Free energy of the Ising antiferromagnet on the honeycomb lattice with two types of bond

The infinite honeycomb lattice has sites A to F in each cell (x,y). With a bare letter meaning cell 0, the bonds of type 1 are the translates of A–B, A–F(0,−1), B–E(1,−1), C–D(−1,0), C–E and D–F; those of type 2 are the translates of A–C, B–D and E–F. Each site has a spin + or −, and δᵢⱼ is 1 for equal spins and 0 otherwise. The Boltzmann weight has a factor (5/6)^δᵢⱼ for each bond of type 1 and (1/3)^δᵢⱼ for each bond of type 2. Up to a shift of the energy's zero, that is H = −ΣJσᵢσⱼ with βJ₁ = −0.091 and βJ₂ = −0.549. Z sums these weights on a box of N sites with free boundaries. Bound p = lim (ln Z)/N, which is −βf per site.

Bounds are rounded outwards (lower ones down, upper ones up). Gaps and percentages come from the printed numbers.

The best product state found is uniform. By Gibbs–Bogoliubov, p is at least any state's entropy plus its mean log weight, here ln 2 + (1/2) ln(5/6) + (1/4) ln(1/3), so p ≥ 0.3273.

Order the sites by y, then x, then letter, and write the weight as a product of one factor W per site, which depends on that site and on a few earlier ones, its shield. Summing over the last site turns its W into a number R(shield), and so on backwards, so each site multiplies Z by between min R and max R. Moving a positive factor from some sites in one W to their translates in another leaves p unchanged, and can make R more even. Each site is numbered 0, and its shield 1, 2, … is the first k of its list, but always includes those before the semicolon, with which it interacts.
A: F(0,−1); D(−1,0), E(1,−1), F(1,−1), F(−1,0), E(2,−1), E(−1,0), F(2,−1)
B: A, E(1,−1); F(1,−1), E(2,−1), D(−1,0), F(−1,0), F(2,−1), E(3,−1)
C: A, D(−1,0); B, F(−1,0), F(1,−1), E(−1,0), E(2,−1), F(−2,0)
D: B; C, F(1,−1), E(2,−1), F(−1,0), F(2,−1), E(3,−1), E(−1,0)
E: C; D, F(−1,0), E(−1,0), F(1,−1), F(−2,0), E(2,−1), F(2,−1)
F: E, D; F(−1,0), F(1,−1), E(2,−1), E(−1,0), F(2,−1), F(−2,0)
Shield states are listed up to reversing all spins.

With nothing moved, only the sites that interact with site 0 matter.
A: W = (5/6)^δ₀₁, and R = 5/6 + 1 = 11/6 always.
B: W = (5/6)^(δ₀₁ + δ₀₂), so R(++) = 25/36 + 1 = 61/36, R(+−) = 2×5/6 = 5/3.
C: W = (5/6)^δ₀₂ · (1/3)^δ₀₁, so R(++) = 5/18 + 1 = 23/18, R(+−) = 1/3 + 5/6 = 7/6.
D: W = (1/3)^δ₀₁, and R = 1/3 + 1 = 4/3 always.
E: W = (5/6)^δ₀₁, and R = 5/6 + 1 = 11/6 always.
F: W = (5/6)^δ₀₂ · (1/3)^δ₀₁, so R(++) = 5/18 + 1 = 23/18, R(+−) = 1/3 + 5/6 = 7/6.
Hence 11/6 × 5/3 × 7/6 × 4/3 × 11/6 × 7/6 ≤ e^(6p) ≤ 11/6 × 61/36 × 23/18 × 4/3 × 11/6 × 23/18, and 0.386 ≤ p ≤ 0.420.

At k = 2, move factors from 1,2 of C to 0,2 of A and 1,2 of F to 0,2 of E.
A: W = (5/6)^δ₀₁ · (23/21)^δ₀₂, so R(++) = 115/126 + 1 = 241/126, R(+−) = 5/6 + 23/21 = 27/14.
B: W = (5/6)^(δ₀₁ + δ₀₂), so R(++) = 25/36 + 1 = 61/36, R(+−) = 2×5/6 = 5/3.
C: W = (5/6)^δ₀₂ · (1/3)^δ₀₁ · (21/23)^δ₁₂, and R = 35/138 + 21/23 = 7/6 always.
D: W = (1/3)^δ₀₁, and R = 1/3 + 1 = 4/3 always.
E: W = (5/6)^δ₀₁ · (23/21)^δ₀₂, so R(++) = 115/126 + 1 = 241/126, R(+−) = 5/6 + 23/21 = 27/14.
F: W = (5/6)^δ₀₂ · (1/3)^δ₀₁ · (21/23)^δ₁₂, and R = 35/138 + 21/23 = 7/6 always.
Hence 241/126 × 5/3 × 7/6 × 4/3 × 241/126 × 7/6 ≤ e^(6p) ≤ 27/14 × 61/36 × 7/6 × 4/3 × 27/14 × 7/6, and 0.4006 ≤ p ≤ 0.4062.

At k = 3, move factors from 1,2 of A to 3,0 of D; 1,2 of B to 0,3 of A; 1,2 of C to 0,2 of A; 1,2 of E to 2,0 of D and 1,2 of F to 0,2 of E.
A: W = (5/6)^δ₀₁ · (129/128)^δ₁₂ · (61/60)^δ₀₃ · (23/21)^δ₀₂, so R(+++) = 0.9352 + 1.0078 = 1.9430, R(++−) = 0.9198 + 1.0246 = 1.9444, R(+−+) = 0.84722 + 1.09524 ≈ 1.9425, R(+−−) = 0.8333 + 1.1135 = 1.9468.
B: W = (5/6)^(δ₀₁ + δ₀₂) · (60/61)^δ₁₂, and R = 125/183 + 60/61 = 5/3 always.
C: W = (5/6)^δ₀₂ · (1/3)^δ₀₁ · (21/23)^δ₁₂, and R = 35/138 + 21/23 = 7/6 always.
D: W = (1/3)^δ₀₁ · (128/129)^δ₀₃ · (117/118)^δ₀₂, so R(+++) = 0.3279 + 1 = 1.3279, R(++−) = 0.33051 + 0.99225 ≈ 1.3228, R(+−+) = 0.33075 + 0.99153 ≈ 1.3223, R(+−−) = 0.33333 + 0.98384 ≈ 1.3172.
E: W = (5/6)^δ₀₁ · (118/117)^δ₁₂ · (23/21)^δ₀₂, so R(+++) = R(++−) = 0.9205 + 1.0085 = 1.9290, R(+−+) = R(+−−) = 0.83333 + 1.09524 ≈ 1.9286.
F: W = (5/6)^δ₀₂ · (1/3)^δ₀₁ · (21/23)^δ₁₂, and R = 35/138 + 21/23 = 7/6 always.
Hence, rounding outwards, 1.9424 × 5/3 × 7/6 × 1.3171 × 1.9285 × 7/6 ≤ e^(6p) ≤ 1.9469 × 5/3 × 7/6 × 1.3280 × 1.9291 × 7/6, and 0.4025 ≤ p ≤ 0.4044.

Next, arbitrary moved factors are optimized for each side separately, the lower one by a local search. The upper bound is then the Markov entropy decomposition, which replaces the entropy per site by that of a site given its shield. Gaps are relative to Δ = p − 0.3273, the gain over uniformly random states, which is 0.0761 at the midpoint of the best bounds.
k | shield states | p ≥ | p ≤ | gap/Δ | time
1 | 9 | 0.386 | 0.420 | 45% | 0.08 s
2 | 12 | 0.4009 | 0.4059 | 6.6% | 0.09 s
3 | 24 | 0.40332 | 0.40355 | 0.30% | 0.1 s
4 | 48 | 0.403400 | 0.403472 | 0.095% | 0.09 s
6 | 192 | 0.4034336 | 0.4034358 | 0.0029% | 0.2 s
8 | 768 | 0.40343459 | 0.40343474 | 0.00020% | 0.7 s

The Bethe approximation, 0.403403, lies 0.042% of Δ below the best lower bound. At k = 6, the upper bound is 0.420 with nothing moved, no better with one-site factors and 0.4034358 with pairs, as with all factors.

The local distribution that attains the k = 8 upper bound has, uncertified, ⟨δᵢⱼ⟩ = 0.454 on type 1 and ⟨δᵢⱼ⟩ = 0.250 on type 2, against 0.500 and 0.500 in the product state. With the weight (1/3)^(δᵢⱼ) changed to w^(δᵢⱼ), the bounds on p are these.
w | product state ≥ | k = 6 ≥ | k = 6 ≤
1/8 | 0.111 | 0.3185690 | 0.3185745
1/5 | 0.199 | 0.3507952 | 0.3507994
1/4 | 0.255 | 0.3711865 | 0.3711899
1/3 | 0.327 | 0.4034336 | 0.4034358
2/5 | 0.372 | 0.4278174 | 0.4278189
1/2 | 0.428 | 0.46230377 | 0.46230452
2/3 | 0.500 | 0.51497702 | 0.51497723